The equation of state of the Hubbard model on the sawtooth chain

Spin-½ electrons move on an infinite one-dimensional lattice with sites A and B in each cell. Each cell's bonds, with the far end's cell offset in brackets, are of two types:
  α (base): A–A(1), with t = 1
  β (teeth): A–B, B–A(1), with t = 2
Coordination numbers are 4 for A, and 2 for B.

  H = −Σ_bonds t T_ij + Σ_sites U d_i,

with T_ij = Σ_σ (c†_iσ c_jσ + h.c.), n_i = n_i↑ + n_i↓ and d_i = n_i↑ n_i↓. Here U = 2. Let e(n) be the ground-state energy per site at n electrons per site. What do bounds on it prove about the chemical potential, the charge gap at n = 3/2 and phase separation?

Bounds are rounded outwards (lower ones down, upper ones up), and the lines' intercepts down. Percentages come from the printed numbers.

Lower bounds come from Anderson's argument. In a symmetry-averaged state equivalent terms have equal means, so one cell of H − μ Σ n_i has the same mean as any cluster operator h with the same total coefficient for each type of term. That mean is at least the lowest level of h over all particle numbers. The coefficients are optimized on the sites A0 B0 A1 B1, and then on A0 B0 A1 B1 A2 B2 A3, there with T_ij and S_i·S_j allowed on further pairs (S_i the spin at i), in 1 s a point. Sites are named by position, so B1 is site B of cell 1. Upper bounds are from matrix-product states of bond dimension up to 56. The gap between the two is given relative to the energy that the upper bound gains over uncorrelated sites, filled at random so as to minimize just the on-site terms.

At n = 3/2, with sites numbered from 1 as listed, the coefficients on four sites, at μ = 4.54, round to
  h = −T_13 − 1.69 T_12 − 2 T_23 − 0.31 T_34 + 0.32 d_1 + 1.68 d_3 + 2.32 d_2 − 0.32 d_4 − 1.31 n_1 − 3.23 n_3 − 4.59 n_2 + 0.05 n_4.
With 0, 1, 2, … electrons the lowest levels are about 0.00, −6.73, −12.65, −13.82, −14.37, −14.539, −14.538, −14.537, −14.16. The proved minimum gives e ≥ [−14.5390 + 4.54 × 3]/2 = −0.4595. A separate certificate, not shown, has less rounded coefficients, and its own minimum over all particle numbers gives −0.4590.

The table's other lower bounds, including all those on 7 sites, come from separate certificates that are not shown. Unless stated otherwise, what follows uses the better lower bound in each row. Each certificate holds at every density, as a line of slope μ below e(n).
n | lower bound, 4 sites | lower bound, 7 sites | upper bound | uncorrelated sites | gap | the better bound's line
1/4 | −1.2808 | −1.2535 | −1.1978 | 0 | 4.7% | −0.0365 − 4.868n
1/2 | −2.4427 | −2.1202 | −2.0361 | 0 | 4.1% | −0.7677 − 2.705n
3/4 | −2.5739 | −2.4379 | −2.3640 | 0 | 3.1% | −2.2864 − 0.202n
1 | −2.3631 | −2.2510 | −2.2309 | 0 | 0.90% | −4.517 + 2.266n
7/6 | −1.7979 | −1.7454 | −1.7183 | 0.3333 | 1.3% | −5.6421 + 3.34n
5/4 | −1.4883 | −1.4484 | −1.4244 | 0.5000 | 1.2% | −6.1022 + 3.723n
3/2 | −0.4590 | −0.4298 | −0.4158 | 1.0000 | 0.99% | −7.0268 + 4.398n
5/3 | 0.3205 | 0.3317 | 0.3409 | 1.3333 | 0.93% | −7.5183 + 4.71n
7/4 | 0.7192 | 0.7344 | 0.7405 | 1.5000 | 0.80% | −7.9001 + 4.934n
Exactly, e(0) = 0 and e(2) = 2.

Since e is convex, its slopes on either side of n lie between those of any chords to a lower and a higher density. The best chords give:
  n = 1/4: μ ≥ (−1.2535 − 0)/0.25 ≥ −5.02 and μ ≤ (−2.0361 + 1.2535)/0.25 ≤ −3.13
  n = 1/2: μ ≥ (−2.1202 + 1.1978)/0.25 ≥ −3.69 and μ ≤ (−2.3640 + 2.1202)/0.25 ≤ −0.97
  n = 3/4: μ ≥ (−2.4379 + 2.0361)/0.25 ≥ −1.61 and μ ≤ (−2.2309 + 2.4379)/0.25 ≤ 0.83
  n = 1: μ ≥ (−2.2510 + 2.3640)/0.25 ≥ 0.45 and μ ≤ (−1.7183 + 2.2510)/(1/6) ≤ 3.20
  n = 7/6: μ ≥ (−1.7454 + 2.2309)/(1/6) ≥ 2.91 and μ ≤ (−1.4244 + 1.7454)/(1/12) ≤ 3.86
  n = 5/4: μ ≥ (−1.4484 + 1.7183)/(1/12) ≥ 3.23 and μ ≤ (−0.4158 + 1.4484)/0.25 ≤ 4.14
  n = 3/2: μ ≥ (−0.4298 + 1.4244)/0.25 ≥ 3.97 and μ ≤ (0.3409 + 0.4298)/(1/6) ≤ 4.63
  n = 5/3: μ ≥ (0.3317 + 0.4158)/(1/6) ≥ 4.48 and μ ≤ (0.7405 − 0.3317)/(1/12) ≤ 4.91
  n = 7/4: μ ≥ (0.7344 − 0.3409)/(1/12) ≥ 4.72 and μ ≤ (2 − 0.7344)/0.25 ≤ 5.07
The charge gap at n = 3/2, the jump of the slope, is at most 4.63 − 3.97 = 0.66. Chords cannot show that it is positive.

If two densities coexist, e is linear between them. That rules out these pairs, and any that enclose them:
  0 and 1/2: mixed with weights 1/2 and 1/2, they have energy at least −1.0601, but e(1/4) ≤ −1.1978;
  1/4 and 3/4: mixed with weights 1/2 and 1/2, they have energy at least −1.8457, but e(1/2) ≤ −2.0361;
  1/2 and 1: mixed with weights 1/2 and 1/2, they have energy at least −2.1856, but e(3/4) ≤ −2.3640;
  3/4 and 7/6: mixed with weights 2/5 and 3/5, they have energy at least −2.0224, but e(1) ≤ −2.2309;
  1 and 5/4: mixed with weights 1/3 and 2/3, they have energy at least −1.7160, but e(7/6) ≤ −1.7183;
  7/6 and 3/2: mixed with weights 3/4 and 1/4, they have energy at least −1.4165, but e(5/4) ≤ −1.4244;
  5/4 and 5/3: mixed with weights 2/5 and 3/5, they have energy at least −0.3804, but e(3/2) ≤ −0.4158;
  3/2 and 7/4: mixed with weights 1/3 and 2/3, they have energy at least 0.3463, but e(5/3) ≤ 0.3409;
  5/3 and 2: mixed with weights 3/4 and 1/4, they have energy at least 0.7487, but e(7/4) ≤ 0.7405.

At a given μ the density minimizes e − μn. A line a + sn and a trial value Φ of e − μn then require a + (s − μ)n ≤ Φ.
  At μ = −3 the state with n = 1/2 reaches −0.5361, so n ≥ (−0.5361 + 0.0365)/(−4.868 + 3) ≥ 0.26 and n ≤ (−0.5361 + 2.2864)/(−0.202 + 3) ≤ 0.63.
  At μ = −1 the state with n = 3/4 reaches −1.6140, so n ≥ (−1.6140 + 0.7677)/(−2.705 + 1) ≥ 0.49 and n ≤ (−1.6140 + 2.2864)/(−0.202 + 1) ≤ 0.85.
  At μ = 1 the state with n = 1 reaches −3.2309, so n ≥ (−3.2309 + 2.2864)/(−0.202 − 1) ≥ 0.78 and n ≤ (−3.2309 + 4.5170)/(2.266 − 1) ≤ 1.02.
  At μ = 3 the state with n = 1 reaches −5.2309, so n ≥ (−5.2309 + 4.5170)/(2.266 − 3) ≥ 0.97 and n ≤ (−5.2309 + 6.1022)/(3.723 − 3) ≤ 1.21.